The anatomy of a DQG certificate for alane (AlH₃), (6e, 7o)

The model geometry is planar D3h, with these bond lengths in Å: each Al–H 1.59. H is the Coulomb Hamiltonian of 6 electrons in the 7 natural orbitals of a ¹A₁ CASSCF/cc-pVDZ solution, with 5 inner orbitals (3 a₁, 1 b₁, 1 b₂) kept full. This finite model is defined by its integrals in double precision, and its lower bounds say nothing about the continuum.

Orbitals (C2v labels; main atomic weights; outer means beyond the valence shells):
1 (a₁): σ(Al–H); Al 3s 48%, H1 1s 26%
2 (b₂): σ(Al–H2, Al–H3); H2/H3 1s 62%, Al 3p 37%
3 (a₁): σ(Al–H1); Al 3p 36%, H1 1s 32%, H2/H3 1s 30%
4 (a₁): σ*(Al–H); Al 3s 49%, H2/H3 1s 31%
5 (a₁): σ*(Al–H1); Al 3p 55%, H1 1s 24%
6 (b₂): σ*(Al–H2, Al–H3); Al 3p 55%, H2/H3 1s 36%
7 (b₁): partly outer Al p

The determinant Φ with occupations |2220000⟩ lies at −243.6311 hartree. E is H's lowest singlet eigenvalue, in millihartree (mEh) from there, and −E will be called the correlation energy. Which spin and symmetry blocks of the D, Q and G conditions carry the lower bound, and which squares hold its slack?

Energy bounds are rounded outwards (lower ones down, upper ones up). The gaps and percentages that follow come from the printed numbers, except the channels' shares in Φ and Ψ, which are rounded to add up to 100%.

⟨H⟩ is linear in the one- and two-electron density matrices (the moments), so its minimum under conditions that every state obeys is a lower bound, here certified in interval arithmetic. The minimizing moments are called the optimum. With annihilators a, occupations n = a†a and their total N, ⟨B†B⟩ ≥ 0 for any linear combination B of monomials aa (D), a†a† (Q) or a†a (G). For aaa (T1) or a†aa (T2), the three-electron terms cancel in ⟨B†B + BB†⟩ ≥ 0. T2′ is ⟨B†B + CC†⟩ ≥ 0, where C is of type a†aa and B adds single annihilators to it. The moments are spin-invariant, and obey the sum rules ⟨X(N − 6)⟩ = ⟨XS_z⟩ = 0 for X = 1 or a†a. So the 6 electrons form 6 singlet and 9 triplet pairs, and the 8 holes 10 and 18. The singlet operators are P(p,q) = (a_p↑a_q↓ + a_q↑a_p↓)/√2, P(p,p) = a_p↑a_p↓ and C(p,q) = (a†_p↑a_q↑ + a†_p↓a_q↓)/√2, and the triplets are represented by R(p,q) = a_p↑a_q↑ and M(p,q) = a†_p↑a_q↓. Each condition thus splits into a singlet and a triplet channel, which are matrices with a row for each operator.

Full CI (152 ¹A₁ functions) gives a state Ψ with the leading weights |2220000⟩ 0.965, |1211100⟩ 0.0052, |2111010⟩ 0.0046, |2022000⟩ 0.0035, |2202000⟩ 0.0035, |1121010⟩ 0.0031 and occupations 1.982, 1.974, 1.974, 0.033, 0.016, 0.016, 0.005. Ψ proves E ≤ −44.8201 and is numerically exact, so a lower bound's gap to that is its own slack. DQG gives E ≥ −48.22 in 0.1 s, a gap of 3.3999 mEh, or 7.6% of the correlation energy.

The multipliers found write H − L = Σ w B†B, with L the bound and w ≥ 0 in mEh, up to the sum rules and the spin average. So in Φ the squares add up to −L = 48.22 mEh. These are the largest, with the leading terms of each normalized B (all such details are uncertified).
block | terms of B that annihilate Φ | its other terms | w | ⟨B†B⟩ in Φ | product
Q singlet A₁ | 0.66 P†(2,2) − 0.46 P†(1,3) + 0.41 P†(1,1) + … | 0.08 P†(4,4) + 0.06 P†(6,6) + 0.05 P†(7,7) − 0.05 P†(4,5) + 0.04 P†(5,5) | 365 | 0.016 | 5.84
G triplet A₁ | 0.63 M(1,5) + 0.56 M(3,5) + 0.37 M(3,4) + … | −0.07 M(4,3) − 0.05 M(5,1) − 0.04 M(5,3) − 0.04 M(4,1) + … | 591 | 0.0095 | 5.61
G triplet B₂ | 0.53 M(3,6) − 0.47 M(1,6) − 0.46 M(2,5) + … | −0.08 M(4,2) + 0.04 M(6,1) − 0.03 M(6,3) + 0.02 M(5,2) | 575 | 0.0089 | 5.12
G triplet A₁ | 0.64 M(2,6) + 0.55 M(7,7) − 0.25 M(3,5) + … | −0.05 M(6,2) − 0.04 M(4,3) + 0.04 M(5,3) + 0.03 M(4,1) − 0.01 M(5,1) | 523 | 0.0065 | 3.40
That is 41% of the sum.

In Ψ they add up to the gap, and the bound would be exact if every B annihilated Ψ. These are the largest there.
block | terms of B that annihilate Φ | its other terms | w | ⟨B†B⟩ in Ψ | product
G singlet B₂ | 0.48 C(4,6) − 0.40 C(1,2) − 0.37 C(2,4) + … | −0.04 C(4,2) + 0.03 C(5,2) − 0.03 C(6,3) | 441 | 0.0011 | 0.485
G triplet B₂ | 0.53 M(3,6) − 0.47 M(1,6) − 0.46 M(2,5) + … | −0.08 M(4,2) + 0.04 M(6,1) − 0.03 M(6,3) + 0.02 M(5,2) | 575 | 0.00042 | 0.242
G triplet A₁ | 0.63 M(1,5) + 0.56 M(3,5) + 0.37 M(3,4) + … | −0.07 M(4,3) − 0.05 M(5,1) − 0.04 M(5,3) − 0.04 M(4,1) + … | 591 | 0.00034 | 0.201
G singlet A₁ | 0.48 C(4,5) + 0.45 C(1,3) + 0.33 C(3,4) + … | −0.22 C(2,2) + 0.12 C(1,1) + 0.11 C(3,3) + 0.03 C(4,3) + … | 508 | 0.00038 | 0.193
That is 33% of the sum.

Each channel's share of those two sums, over all its squares before rounding, and the bound without it:
channel | rows | in Φ | in Ψ | E ≥ without it | factor on the gap
D singlet | 28 | 26% | 16% | −51.93 | ×2.09
D triplet | 21 | < 1% | 7% | −48.78 | ×1.16
Q singlet | 28 | 26% | 14% | −49.77 | ×1.46
Q triplet | 21 | < 1% | < 1% | −48.22 | ×1.00
G singlet | 49 | 12% | 33% | −55.62 | ×3.18
G triplet | 49 | 36% | 30% | −53.33 | ×2.50

Without the G singlet, the optimum violates G, for example on orbitals 1 [σ(Al–H)], 3 [σ(Al–H1)], 4 [σ*(Al–H)] and 5 [σ*(Al–H1)]. Take B₁ = a†₅↑a₃↑, B₂ = a†₁↑a₄↑ and B₃ = a†₁↓a₄↓.
rounded mean of | Ψ | optimum
B₁†B₁ = n₃↑(1−n₅↑) = n₃↑ − n₃↑n₅↑ | 0.983 | 0.978
B₂†B₂ = (1−n₁↑)n₄↑ = n₄↑ − n₁↑n₄↑ | 0.004 | 0.006
B₃†B₃ = (1−n₁↓)n₄↓ = n₄↓ − n₁↓n₄↓ | 0.004 | 0.006
B₁†B₂ = a†₃↑a₅↑a†₁↑a₄↑ = a†₁↑a†₃↑a₅↑a₄↑ | −0.003 | −0.083
B₁†B₃ = a†₃↑a₅↑a†₁↓a₄↓ = a†₁↓a†₃↑a₅↑a₄↓ | −0.038 | −0.085
B₂†B₃ = a†₄↑a₁↑a†₁↓a₄↓ = −a†₁↓a†₄↑a₄↓a₁↑ | 0.000 | 0.000
For B = B₁ + 4B₂ + 4B₃, the last column gives ⟨B†B⟩ = 0.978 + 16×0.006 + 16×0.006 − 8×0.083 − 8×0.085 + 32×0.000 = −0.174, against 0.783 in Ψ.

Without the G triplet, the optimum violates G, for example on orbital 7 [partly outer Al p]. For B = a†₇↑a₇↓, B†B = (1−n₇↑)n₇↓ = n₇↓ − n₇↑n₇↓ has the rounded mean 0.000 in Ψ, but −0.003 in that optimum.

Without the D singlet, the optimum violates D, for example on orbitals 4 [σ*(Al–H)] and 7 [partly outer Al p]. Take B₁ = a₄↓a₄↑ and B₂ = a₇↓a₇↑.
rounded mean of | Ψ | optimum
B₁†B₁ = n₄↑n₄↓ | 0.0087 | 0.0075
B₂†B₂ = n₇↑n₇↓ | 0.0023 | 0.0032
B₁†B₂ = a†₄↑a†₄↓a₇↓a₇↑ | 0.0030 | −0.0087
In the last column the cross term's size exceeds the Cauchy–Schwarz limit √(0.0075×0.0032) = 0.0049. For B = B₁ + B₂, ⟨B†B⟩ = 0.0075 + 0.0032 − 2×0.0087 = −0.0067, against 0.0170 in Ψ.

Without the Q singlet, the optimum violates Q, for example on orbitals 2 [σ(Al–H2, Al–H3)], 3 [σ(Al–H1)] and 4 [σ*(Al–H)]. Take B₁ = a†₄↑a†₄↓, B₂ = a†₂↑a†₂↓ and B₃ = a†₃↑a†₃↓.
rounded mean of | Ψ | optimum
B₁†B₁ = (1−n₄↑)(1−n₄↓) = 1 − n₄↑ − n₄↓ + n₄↑n₄↓ | 0.976 | 0.975
B₂†B₂ = (1−n₂↑)(1−n₂↓) = 1 − n₂↑ − n₂↓ + n₂↑n₂↓ | 0.008 | 0.006
B₃†B₃ = (1−n₃↑)(1−n₃↓) = 1 − n₃↑ − n₃↓ + n₃↑n₃↓ | 0.007 | 0.006
B₁†B₂ = a₄↓a₄↑a†₂↑a†₂↓ = a†₂↑a†₂↓a₄↓a₄↑ | −0.059 | −0.061
B₁†B₃ = a₄↓a₄↑a†₃↑a†₃↓ = a†₃↑a†₃↓a₄↓a₄↑ | −0.059 | −0.061
B₂†B₃ = a₂↓a₂↑a†₃↑a†₃↓ = a†₃↑a†₃↓a₂↓a₂↑ | 0.004 | −0.005
For B = B₁ + 6B₂ + 6B₃, the last column gives ⟨B†B⟩ = 0.975 + 36×0.006 + 36×0.006 − 12×0.061 − 12×0.061 − 72×0.005 = −0.417, against 0.388 in Ψ.

Without the D triplet, the optimum violates D, for example on orbitals 1 [σ(Al–H)], 2 [σ(Al–H2, Al–H3)], 3 [σ(Al–H1)], 4 [σ*(Al–H)], 5 [σ*(Al–H1)] and 6 [σ*(Al–H2, Al–H3)]. Take B₁ = a₄↑a₁↑, B₂ = a₅↑a₃↑ and B₃ = a₆↑a₂↑.
rounded mean of | Ψ | optimum
B₁†B₁ = n₁↑n₄↑ | 0.0124 | 0.0106
B₂†B₂ = n₃↑n₅↑ | 0.0040 | 0.0014
B₃†B₃ = n₂↑n₆↑ | 0.0033 | 0.0009
B₁†B₂ = a†₁↑a†₄↑a₅↑a₃↑ | −0.0036 | −0.0034
B₁†B₃ = a†₁↑a†₄↑a₆↑a₂↑ | 0.0027 | 0.0023
B₂†B₃ = a†₃↑a†₅↑a₆↑a₂↑ | 0.0018 | 0.0016
For B = B₁ + 2B₂ − 2B₃, the last column gives ⟨B†B⟩ = 0.0106 + 4×0.0014 + 4×0.0009 − 4×0.0034 − 4×0.0023 − 8×0.0016 = −0.0158, against 0.0020 in Ψ.

Dropping a single symmetry block of G gives these lower bounds, and factors on the gap.
symmetry | rows | singlet | triplet
A₁ | 21 | −53.53 (×2.56) | −51.90 (×2.08)
A₂ | 4 | −48.22 (×1.00) | −48.22 (×1.00)
B₁ | 8 | −48.25 (×1.01) | −48.23 (×1.00)
B₂ | 16 | −50.52 (×1.68) | −49.81 (×1.47)

Adding three-index channels to DQG, one at a time:
added | rows | E ≥ | gap closed | seconds
T1 doublet | 112 | −45.512 | 80% | 0.2
T1 quartet | 35 | −47.65 | 17% | 0.1
T2′ doublet | 350 | −44.8482 | 99.2% | 0.8
T2′ quartet | 147 | −45.614 | 77% | 0.2
all four | 644 | −44.8482 | 99.2% | 0.9